Anticommuting sets for eight Majorana fermions with seven couplings

The γᵢ are Hermitian, with γᵢγⱼ + γⱼγᵢ = 2δᵢⱼ, and act on 16 states, of both fermion parities. A string is a Hermitian product such as iγ₁γ₂, and squares to 1. Enclose the lowest eigenvalue E₀ of
  (a) H = iγ₁γ₃ + iγ₂γ₆ − iγ₃γ₄ + 2iγ₄γ₅ − 3iγ₇γ₈ − γ₁γ₂γ₃γ₄ + 3γ₁γ₂γ₅γ₈
  (b) H = iγ₁γ₃ + iγ₂γ₆ − iγ₃γ₄ − iγ₄γ₅ + iγ₇γ₈ + γ₁γ₂γ₃γ₄ − γ₁γ₂γ₅γ₈

Bounds are rounded outwards (lower ones down, upper ones up). Percentages come from the rounded numbers as printed.

(a) Giving each term its own lowest eigenvalue, E₀ ≥ −12. These terms anticommute:
  iγ₁γ₃ with iγ₃γ₄, γ₁γ₂γ₅γ₈
  iγ₂γ₆ with γ₁γ₂γ₃γ₄, γ₁γ₂γ₅γ₈
  iγ₃γ₄ with iγ₄γ₅
  iγ₄γ₅ with γ₁γ₂γ₃γ₄, γ₁γ₂γ₅γ₈
  iγ₇γ₈ with γ₁γ₂γ₅γ₈
A sum Σ aP of mutually anticommuting strings squares to Σ a², so it is at least −√(Σ a²). Splitting the terms into such groups,
  −iγ₃γ₄ + 2iγ₄γ₅ ≥ −√(1 + 4) = −√5
  −γ₁γ₂γ₃γ₄ + iγ₂γ₆ ≥ −√(1 + 1) = −√2
  3γ₁γ₂γ₅γ₈ − 3iγ₇γ₈ ≥ −√(9 + 9) = −3√2
  iγ₁γ₃ ≥ −1
and E₀ ≥ −1 − 4√2 − √5 ≥ −8.8930.

Putting a = ⟨P⟩ gives Σ⟨P⟩² ≤ 1 on any such set. These inequalities can be added with weights, even where the sets overlap. The weighted sets
  3 × {iγ₃γ₄, iγ₄γ₅}
  1 × {iγ₄γ₅, γ₁γ₂γ₃γ₄}
  2 × {iγ₂γ₆, γ₁γ₂γ₃γ₄}
  2 × {iγ₁γ₃, γ₁γ₂γ₅γ₈}
  6 × {iγ₇γ₈, γ₁γ₂γ₅γ₈}
add up to 2⟨iγ₁γ₃⟩² + 2⟨iγ₂γ₆⟩² + 3⟨iγ₃γ₄⟩² + 4⟨iγ₄γ₅⟩² + 6⟨iγ₇γ₈⟩² + 3⟨γ₁γ₂γ₃γ₄⟩² + 8⟨γ₁γ₂γ₅γ₈⟩² ≤ 14. By Cauchy–Schwarz, with each squared coupling divided by its coefficient in that sum,
  ⟨H⟩² ≤ 14·(1/2 + 1/2 + 1/3 + 4/4 + 9/6 + 1/3 + 9/8) = 889/12,
so E₀ ≥ −8.6072.

For an upper bound, start from the state with iγ₁γ₃ = iγ₄γ₅ = iγ₂γ₆ = −1, iγ₇γ₈ = 1. With c = cos θ and s = sin θ, U = exp(iθG/2) has U†PU = cP + i·sPG if P anticommutes with G. Apply U in turn for
  G = γ₁γ₂γ₅γ₇, c₁ = 12/13, s₁ = 5/13
  G = iγ₃γ₅, c₂ = 40/41, s₂ = −9/41
  G = γ₁γ₃γ₄γ₆, c₃ = 40/41, s₃ = −9/41
Only products of the fixed strings have nonzero means in the starting state, so ⟨iγ₁γ₃⟩ = −c₁c₂ = −480/533, ⟨iγ₂γ₆⟩ = −c₁c₃ = −480/533, ⟨iγ₃γ₄⟩ = −c₁s₂ = 108/533, ⟨iγ₄γ₅⟩ = −c₁c₂c₃ = −19200/21853, ⟨iγ₇γ₈⟩ = c₁ = 12/13, ⟨γ₁γ₂γ₃γ₄⟩ = −c₁s₃ = 108/533, ⟨γ₁γ₂γ₅γ₈⟩ = −s₁c₂c₃ = −8000/21853. This gives ⟨H⟩ = −480/533 − 480/533 − 108/533 + 2·(−19200/21853) − 3·(12/13) − 108/533 + 3·(−8000/21853) ≤ −7.8310.

Hence −8.6072 ≤ E₀ ≤ −7.8310, a gap of 9.9% of the trial energy's depth below the spectrum's mean (at 0). Numerically (uncertified) E₀ ≈ −8.0312, so the lower bound has 74% of the slack. In the numerical ground state the sets have Σ⟨P⟩² ≈ 0.79, 0.79, 0.85, 0.87, 0.98. Equality in the bound would need, among other things, ⟨γ₁γ₂γ₅γ₈⟩ ≈ −0.61, ⟨iγ₃γ₄⟩ ≈ 0.54 and ⟨γ₁γ₂γ₃γ₄⟩ ≈ 0.54, where that state has −0.44, 0.42 and 0.42.

(b) Term by term, E₀ ≥ −7. Grouping the terms,
  −iγ₃γ₄ − iγ₄γ₅ ≥ −√(1 + 1) = −√2
  γ₁γ₂γ₃γ₄ + iγ₂γ₆ ≥ −√(1 + 1) = −√2
  −γ₁γ₂γ₅γ₈ + iγ₇γ₈ ≥ −√(1 + 1) = −√2
  iγ₁γ₃ ≥ −1
and E₀ ≥ −1 − 3√2 ≥ −5.2427.

The weighted sets
  2 × {iγ₁γ₃, iγ₃γ₄}
  2 × {iγ₃γ₄, iγ₄γ₅}
  1 × {iγ₄γ₅, γ₁γ₂γ₃γ₄}
  3 × {iγ₂γ₆, γ₁γ₂γ₃γ₄}
  1 × {iγ₁γ₃, γ₁γ₂γ₅γ₈}
  3 × {iγ₇γ₈, γ₁γ₂γ₅γ₈}
add up to 3⟨iγ₁γ₃⟩² + 3⟨iγ₂γ₆⟩² + 4⟨iγ₃γ₄⟩² + 3⟨iγ₄γ₅⟩² + 3⟨iγ₇γ₈⟩² + 4⟨γ₁γ₂γ₃γ₄⟩² + 4⟨γ₁γ₂γ₅γ₈⟩² ≤ 12. By Cauchy–Schwarz,
  ⟨H⟩² ≤ 12·(1/3 + 1/3 + 1/4 + 1/3 + 1/3 + 1/4 + 1/4) = 25,
so E₀ ≥ −5.

For an upper bound, start from the state with iγ₁γ₃ = iγ₂γ₆ = iγ₇γ₈ = −1, iγ₄γ₅ = 1. Apply U in turn for
  G = iγ₃γ₅, c₁ = 15/17, s₁ = 8/17
  G = γ₁γ₃γ₄γ₆, c₂ = 15/17, s₂ = 8/17
  G = γ₁γ₂γ₅γ₇, c₃ = 24/25, s₃ = 7/25
Then ⟨iγ₁γ₃⟩ = −c₁c₃ = −72/85, ⟨iγ₂γ₆⟩ = −c₂c₃ = −72/85, ⟨iγ₃γ₄⟩ = s₁ = 8/17, ⟨iγ₄γ₅⟩ = c₁c₂c₃ = 216/289, ⟨iγ₇γ₈⟩ = −c₃ = −24/25, ⟨γ₁γ₂γ₃γ₄⟩ = −s₂ = −8/17, ⟨γ₁γ₂γ₅γ₈⟩ = s₃ = 7/25. This gives ⟨H⟩ = −72/85 − 72/85 − 8/17 − 216/289 − 24/25 − 8/17 − 7/25 ≤ −4.6226.

Hence −5 ≤ E₀ ≤ −4.6226, a gap of 8.2% of the trial energy's depth below the spectrum's mean (at 0). Numerically E₀ ≈ −4.6659, so the lower bound has 89% of the slack. In the ground state the sets have Σ⟨P⟩² ≈ 0.93, 0.81, 0.81, 0.93, 0.76, 0.97. Equality in the bound would need, among other things, ⟨γ₁γ₂γ₅γ₈⟩ ≈ 0.60, ⟨iγ₄γ₅⟩ ≈ 0.80 and ⟨iγ₃γ₄⟩ ≈ 0.60, where that state has 0.34, 0.73 and 0.53.